The low levels of Li₂H₂⁷⁺ as a rhombus

Nuclei 1,2 (charge 3) are at height z = 0, 0.75 from the z axis, at azimuths 0° and 180°; nucleus 3 (charge 1) is at (0,0,1.5); nucleus 4 (charge 1) is at (0,0,−1.5). They are held fixed. An electron in ℝ³, at distances r₁, …, r₄ from them, has H = −½Δ − 3/r₁ − 3/r₂ − 1/r₃ − 1/r₄ in atomic units. Which levels lie below −3.92, and in what order?

Bounds are rounded outwards (lower ones down, upper ones up). Gaps come from the printed bounds.

The point group D₂h makes the sites within {1,2} and {3,4} equivalent. Its 8 symmetry sectors are named here by a function that belongs to each, about the centroid, (s) being the invariant one. The second level of (s) is called 2(s). One s orbital on each of the 4 sites spans 2×(s), (x) and (z), and the 12 p orbitals span 2×(s), 2×(x), 2×(y), 2×(z), (xy), 2×(xz) and (yz).

The table gives the distances Rᵢⱼ and, from their unrounded values, the potential of the other charges Zⱼ and ⟨H⟩ (rounded up) in each nucleus's own 1s orbital.
site | to 1 | to 2 | to 3 | to 4 | Σ Zⱼ/Rᵢⱼ | 1s energy
1 | 0 | 1.5 | 1.68 | 1.68 | 3.19 | −7.69
3 | 1.68 | 1.68 | 0 | 3 | 3.91 | −4.07

By Birman–Schwinger, the levels below −(2.8)²/2 are as many as the eigenvalues above 2.8 of Σ ZᵢPᵢₙ/n, where Zᵢ is site i's charge and Pᵢₙ projects on its shell n of Sturmians (hydrogen orbitals with exponent 2.8) in the inner product of −½Δ + 3.92. Past shell N, replacing 1/n by 0 can only lower that count, and by 1/(N+1) only raise it. The larger count is finite once 8/(N+1) < 2.8, from N = 2 on. Interval arithmetic gives these numbers of levels in each sector, and of states in all:
N | (s) | (x) | (y) | (z) | others | states | time
2 | 1–5 | 1–3 | 0–2 | 0–3 | 0–4 | 2–17 | 20 ms
3 | 1–3 | 1 | 0–1 | 0–1 | 0 | 2–6 | 30 ms
4 | 1–2 | 1 | 0–1 | 1 | 0 | 3–5 | 30 ms
6 | 1–2 | 1 | 1 | 1 | 0 | 4–5 | 50 ms
8 | 2 | 1 | 1 | 1 | 0 | 5 | 90 ms
So exactly 5 states, not counting spin, lie below −3.92.

Moving the exponent from 2.8 until a count changes encloses each level E.
level | N=4 (50 ms) | N=8 (0.1 s) | N=16 (2.1 s) | functions | last gap/(−E)
1(s) | [−8.61, −7.28] | [−8.13, −7.90] | [−8.054, −8.014] | 888 | 0.5%
2(s) | [−4.63, −3.30] | [−4.19, −4.00] | [−4.118, −4.087] | 888 | 0.8%
1(x) | [−8.16, −6.16] | [−7.50, −7.17] | [−7.390, −7.333] | 816 | 0.8%
1(y) | [−4.21, −3.88] | [−4.146, −4.131] | [−4.1418, −4.1407] | 744 | 0.03%
1(z) | [−4.66, −4.20] | [−4.591, −4.573] | [−4.5863, −4.5843] | 816 | 0.04%
Of 9 pairs of levels in different sectors, these columns order 5, 8 and 9. N = 16 proves 1(s) < 1(x) < 1(z) < 1(y) < 2(s).

The first excitation, to 1(x), costs between 0.624 and 0.721.

With all lengths times 2, N = 16 gives 1(s) in [−6.18, −6.01], 1(x) in [−6.17, −5.99], 1(z) in [−2.9338, −2.9300], 1(y) in [−2.8057, −2.8012] and 2(s) in [−3.263, −3.226]. So on the way 1(z) crosses 2(s) and 1(y) crosses 2(s).